Closed-form bounds for a C₁₃H₁₃ radical with one hexagon in the Hubbard model

The molecule is C₁₃H₁₃, with the SMILES [CH2]C(=C)C=C1C=C(C=C)C=CC1=C. Its 13 carbons, numbered in that order, have one π orbital each, and the 13 bonds are 1–2–3, 4–5–6–7–8–9, 10–11–12–13, 2–4, 5–12 and 7–10. The Hamiltonian is H = −t Σ hᵢⱼ + U Σ nᵢ↑nᵢ↓, where hᵢⱼ = Σσ (c†ᵢσ cⱼσ + h.c.) hops along a bond. Here t = 1 and U = 8, so energies are in units of t.

We bracket E₀, the lowest energy of this finite lattice model with 13 π electrons, from the bond graph and its spectrum. Working figures are rounded, while bounds come from interval arithmetic.

Bounds are rounded outwards (lower ones down, upper ones up), and working figures to the nearest. Gaps and percentages come from the printed bounds, and a percentage after “at least” is rounded down.

The graph is bipartite, with the seven atoms 1, 3, 4, 6, 8, 10 and 12 on one sublattice and six on the other, so by Lieb's theorem the ground state has spin 1/2. Its adjacency matrix A has one zero eigenvalue, and the others are ±x, where y = x² solves y⁶ − 13y⁵ + 61y⁴ − 128y³ + 119y² − 41y + 2 = 0. So x = 2.3014, 1.8226, 1.5650, 1.1025, 0.8119 and 0.2407. Dropping the repulsion gives E₀ ≥ −2Σx ≥ −15.689.

Langer and Mattis's bound splits H − 26 by spin, into two copies of Tσ + 2Σsᵢ(nᵢσ − ½), where Tσ is one spin's hopping and sᵢ = 2nᵢ,−σ − 1 = ±1 is conserved. With s the diagonal matrix of those signs, each is at least −½tr√(A² + 4 − 2(As + sA)). Changing sign on one sublattice reverses only the last term, so by concavity it can be dropped:
E₀ ≥ 26 − tr√(A² + 4) ≈ 26 − 2(3.0490 + 2.7059 + 2.5395 + 2.2837 + 2.1585 + 2.0144) − 2 = −5.5020, and the certified bound is E₀ ≥ −5.503.

Counting closed walks avoids the eigenvalues. From tr A² = 26, Jensen's inequality gives E₀ ≥ 26 − 13√(2 + 4) ≥ −5.844. The graph has 13 bonds, 17 two-bond paths, 19 three-bond paths, four three-armed stars and one 6-cycle, so tr A⁴ = 2×13 + 4×17 = 94 and tr A⁶ = 2×13 + 12×17 + 6×19 + 12×4 + 12×1 = 404. The Gauss rule with these moments of y = x² has nodes at the roots of 91y² − 468y + 278, 0.685 and 4.458, with weights 8.469 and 4.531. It can only overestimate √(y + 4), whose fourth derivative is negative, so E₀ ≥ −5.509, which recovers 98% of the 0.341 that Jensen lost.

For upper bounds, let the two spins fill the negative levels of −A with opposite staggered potentials ±Δ. At Δ = 3.8, with ω = √(x² + Δ²), each eigenvalue ±x contributes −x²/ω to the hopping energy and Δ/ω to the total staggered moment.

x | eigenvalues | ω | x²/ω | Δ/ω
2.3014 | 2 | 4.4426 | 1.1922 | 0.8554
1.8226 | 2 | 4.2145 | 0.7882 | 0.9016
1.5650 | 2 | 4.1097 | 0.5960 | 0.9246
1.1025 | 2 | 3.9567 | 0.3072 | 0.9604
0.8119 | 2 | 3.8858 | 0.1696 | 0.9779
0.2407 | 2 | 3.8076 | 0.0152 | 0.9980
0.0000 | 1 | 3.8000 | 0.0000 | 1.0000

The hopping energy is −6.1368, and the moment per atom is m = 0.94122. Each atom's double occupancy is (1 − mᵢ²)/4, and uneven moments only lower the total, so this spin-density wave's repulsion is at most 26(1 − m²) ≈ 2.9667, and E₀ ≤ −3.170. A self-consistent unrestricted determinant reaches −3.184, with |n↑ − n↓| = 0.97 (1, 3, 9, 13), 0.94 (4, 6, 8, 10, 11) and 0.91 (2, 5, 7, 12) on the atoms in brackets.

A product of singlets puts the six-electron ground state on the hexagon {5, 6, 7, 10, 11, 12} (at most −2.0481) and the two-electron one on 2–4 and 8–9 (4 − √20 = −0.4721 each), and leaves one electron on each of atoms 1, 3 and 13. The other five bonds average to zero, so E₀ ≤ −2.992.

With the unrestricted determinant, −5.503 ≤ E₀ ≤ −3.184, a gap of 73% of that state's binding energy from separate atoms. A matrix-product state of bond dimension 200 reaches −4.145, so at least 41% of that gap is on the upper side. The ground state is also a trial state at any other U′, with energy E₀ + (U′ − 8)D, where D = Σ⟨nᵢ↑nᵢ↓⟩. Langer and Mattis's bound is −8.501 at U′ = 4 and −2.703 at U′ = 18.5, so (−2.703 + 4.145)/10.5 ≤ D ≤ (−4.145 + 8.501)/4. The mean double occupancy D/13 therefore lies between 0.010 and 0.084.